Ising diamond chain, with J₁, J₂, J₃, J₄ and h

Each cell of an infinite diamond chain has spins a, b and c, each ±1. A prime marks a spin of the previous cell. The energy is the sum over cells of w = J₁bc + J₂(ab + ac′) + J₃(ac + ab′) + J₄(bc′ + cb′) − h(a + b + c). Bound the least energy per cell, E₀, over all sequences, for (J₁, J₂, J₃, J₄, h) = (2, −2, 2, 1, 4), (−6, −2, 2, 5, 9) and (3, 1, 2, −1, 4).

A sequence is a walk v → v′ on 8 states, the last cell, and w(x) is the cost of appending x. For any function u, u(v′) − u(v) telescopes, so E₀ ≥ min [w + u(v′) − u(v)] over all steps. Any cycle's mean cost is an upper bound, and the best u reaches the minimum mean cycle.

For (2, −2, 2, 1, 4), no step is cheaper than appending +++ to +−+, so E₀ ≥ 2 − 4 − 12 = −14. Howard's policy iteration chooses one step p from each state, at first the cheapest. It keeps the best cycle, reroutes the states that miss it, and solves u(v) = w − (cycle mean) + u(v′) along p. The next round takes the steps of least w + u(v′). The table gives each round's p, after rerouting, and its u.

v | w(+++) | w(++−) | w(+−+) | w(+−−) | w(−++) | w(−+−) | w(−−+) | w(−−−) | p₁ | u₁ | p₂ | u₂
+++ | −8 | −10 | −2 | 4 | 0 | 6 | −2 | 12 | ++− | −2 | ++− | 0
++− | −6 | −8 | 4 | 10 | −6 | 0 | −4 | 10 | ++− | 0 | −−+ | 2/3
+−+ | −14 | −12 | −8 | 2 | 2 | 12 | 0 | 18 | +++ | −8 | +++ | −14/3
+−− | −12 | −10 | −2 | 8 | −4 | 6 | −2 | 16 | +++ | −6 | +++ | −8/3
−++ | −8 | −10 | −2 | 4 | 0 | 6 | −2 | 12 | ++− | −2 | ++− | 0
−+− | −6 | −8 | 4 | 10 | −6 | 0 | −4 | 10 | ++− | 0 | −−+ | 2/3
−−+ | −14 | −12 | −8 | 2 | 2 | 12 | 0 | 18 | +++ | −8 | +++ | −14/3
−−− | −12 | −10 | −2 | 8 | −4 | 6 | −2 | 16 | +++ | −6 | +++ | −8/3

Gaps are relative to the full range of the energy per cell, from the minimum to the maximum mean cycle, 76/3.
Round 1: repeating (++−) gives E₀ ≤ −8. A worst step, ++− → −−+, gives E₀ ≥ −4 − 8 = −12, a gap of 16%.
Round 2: repeating (++− −−+ +++) gives E₀ ≤ −28/3. Take u = u₂. Then no excess Δ = w + u(v′) − u(v) + 28/3 is negative:

v | u | Δ(+++) | Δ(++−) | Δ(+−+) | Δ(+−−) | Δ(−++) | Δ(−+−) | Δ(−−+) | Δ(−−−)
+++ | 0 | 4/3 | 0 | 8/3 | 32/3 | 28/3 | 16 | 8/3 | 56/3
++− | 2/3 | 8/3 | 4/3 | 8 | 16 | 8/3 | 28/3 | 0 | 16
+−+ | −14/3 | 0 | 8/3 | 4/3 | 40/3 | 16 | 80/3 | 28/3 | 88/3
+−− | −8/3 | 0 | 8/3 | 16/3 | 52/3 | 8 | 56/3 | 16/3 | 76/3
−++ | 0 | 4/3 | 0 | 8/3 | 32/3 | 28/3 | 16 | 8/3 | 56/3
−+− | 2/3 | 8/3 | 4/3 | 8 | 16 | 8/3 | 28/3 | 0 | 16
−−+ | −14/3 | 0 | 8/3 | 4/3 | 40/3 | 16 | 80/3 | 28/3 | 88/3
−−− | −8/3 | 0 | 8/3 | 16/3 | 52/3 | 8 | 56/3 | 16/3 | 76/3

Δ vanishes along −−+ → +++ → ++− → −−+, which repeats (+++ ++− −−+), so E₀ = (6J₂ + 2J₄ − J₁ − 2J₃ − 3h)/3 = −28/3. No other cycle ties. A cheapest fault, …(+++ ++− −−+) +++ +++ ++− −−+ (+++ ++− −−+)…, pays 4/3 on +++ → +++. Now vary h ≥ 0 alone. As E₀ is concave, certificates at the crossings and limits (not shown) prove the whole table.

a ground state | E₀ | range
(++− −−+) | −8 | 0 ≤ h ≤ 8/3
(+++ ++− −−+) | (−16 − 3h)/3 | 8/3 ≤ h ≤ 14/3
(+++) | 4 − 3h | h ≥ 14/3

For (−6, −2, 2, 5, 9), no step is cheaper than appending +++ to +−−, so E₀ ≥ −6 − 10 − 27 = −43.

v | w(+++) | w(++−) | w(+−+) | w(+−−) | w(−++) | w(−+−) | w(−−+) | w(−−−) | p₁ | u₁ | p₂ | u₂
+++ | −23 | −7 | 1 | −7 | −5 | 19 | 11 | 11 | +++ | 0 | +−− | 0
++− | −29 | −13 | 15 | 7 | −19 | 5 | 17 | 17 | +++ | −6 | +++ | −4
+−+ | −37 | −1 | −13 | −1 | −11 | 33 | 5 | 25 | +++ | −14 | +++ | −12
+−− | −43 | −7 | 1 | 13 | −25 | 19 | 11 | 31 | +++ | −20 | +++ | −18
−++ | −23 | −7 | 1 | −7 | −5 | 19 | 11 | 11 | +++ | 0 | +−− | 0
−+− | −29 | −13 | 15 | 7 | −19 | 5 | 17 | 17 | +++ | −6 | +++ | −4
−−+ | −37 | −1 | −13 | −1 | −11 | 33 | 5 | 25 | +++ | −14 | +++ | −12
−−− | −43 | −7 | 1 | 13 | −25 | 19 | 11 | 31 | +++ | −20 | +++ | −18

Gaps are relative to the full range, 56.
Round 1: repeating (+++) gives E₀ ≤ −23. A worst step, +++ → +−−, gives E₀ ≥ −7 − 20 = −27, a gap of 7.1%.
Round 2: repeating (+−− +++) gives E₀ ≤ −25. Take u = u₂. Then no excess Δ = w + u(v′) − u(v) + 25 is negative:

v | u | Δ(+++) | Δ(++−) | Δ(+−+) | Δ(+−−) | Δ(−++) | Δ(−+−) | Δ(−−+) | Δ(−−−)
+++ | 0 | 2 | 14 | 14 | 0 | 20 | 40 | 24 | 18
++− | −4 | 0 | 12 | 32 | 18 | 10 | 30 | 34 | 28
+−+ | −12 | 0 | 32 | 12 | 18 | 26 | 66 | 30 | 44
+−− | −18 | 0 | 32 | 32 | 38 | 18 | 58 | 42 | 56
−++ | 0 | 2 | 14 | 14 | 0 | 20 | 40 | 24 | 18
−+− | −4 | 0 | 12 | 32 | 18 | 10 | 30 | 34 | 28
−−+ | −12 | 0 | 32 | 12 | 18 | 26 | 66 | 30 | 44
−−− | −18 | 0 | 32 | 32 | 38 | 18 | 58 | 42 | 56

Δ vanishes along +−− → +++ → +−−, which repeats (+++ +−−), so E₀ = J₁ − 2J₄ − h = −25. No other cycle ties. A cheapest fault, …(+++ +−−) +++ +++ +−− (+++ +−−)…, pays 2 on +++ → +++. Now vary J₂ alone.

a ground state | E₀ | range
(+++) | 2J₂ − 19 | J₂ ≤ −3
(+++ +−−) | −25 | −3 ≤ J₂ ≤ 8
(−++) | −9 − 2J₂ | J₂ ≥ 8

For (3, 1, 2, −1, 4), no step is cheaper than appending ++− to +−+, so E₀ ≥ −3 + 2 − 4 − 2 − 4 = −11.

v | w(+++) | w(++−) | w(+−+) | w(+−−) | w(−++) | w(−+−) | w(−−+) | w(−−−) | p₁ | u₁
+++ | −5 | −5 | −3 | 9 | −9 | −1 | −3 | 17 | ++− | 4
++− | −5 | −5 | −7 | 5 | −5 | 3 | −3 | 17 | +−+ | 0
+−+ | −7 | −11 | −5 | 3 | −3 | 1 | 3 | 19 | ++− | −2
+−− | −7 | −11 | −9 | −1 | 1 | 5 | 3 | 19 | ++− | −2
−++ | −5 | −5 | −3 | 9 | −9 | −1 | −3 | 17 | ++− | 4
−+− | −5 | −5 | −7 | 5 | −5 | 3 | −3 | 17 | +−+ | 0
−−+ | −7 | −11 | −5 | 3 | −3 | 1 | 3 | 19 | ++− | −2
−−− | −7 | −11 | −9 | −1 | 1 | 5 | 3 | 19 | ++− | −2

Round 1: repeating (+−+ ++−) gives E₀ ≤ −9. Take u = u₁. Then no excess Δ = w + u(v′) − u(v) + 9 is negative:

v | u | Δ(+++) | Δ(++−) | Δ(+−+) | Δ(+−−) | Δ(−++) | Δ(−+−) | Δ(−−+) | Δ(−−−)
+++ | 4 | 4 | 0 | 0 | 12 | 0 | 4 | 0 | 20
++− | 0 | 8 | 4 | 0 | 12 | 8 | 12 | 4 | 24
+−+ | −2 | 8 | 0 | 4 | 12 | 12 | 12 | 12 | 28
+−− | −2 | 8 | 0 | 0 | 8 | 16 | 16 | 12 | 28
−++ | 4 | 4 | 0 | 0 | 12 | 0 | 4 | 0 | 20
−+− | 0 | 8 | 4 | 0 | 12 | 8 | 12 | 4 | 24
−−+ | −2 | 8 | 0 | 4 | 12 | 12 | 12 | 12 | 28
−−− | −2 | 8 | 0 | 0 | 8 | 16 | 16 | 12 | 28

Δ vanishes along −++ → −++, which repeats (−++), so E₀ = J₁ − 2J₂ − 2J₃ + 2J₄ − h = −9. The only other such cycle, (++− +−+), shares no state with it, so there is no residual entropy. Now vary h ≥ 0 alone.

a ground state | E₀ | range
(++− −−+) | −7 | 0 ≤ h ≤ 2
(−++) | −5 − h | 2 ≤ h ≤ 6
(+++) | 7 − 3h | h ≥ 6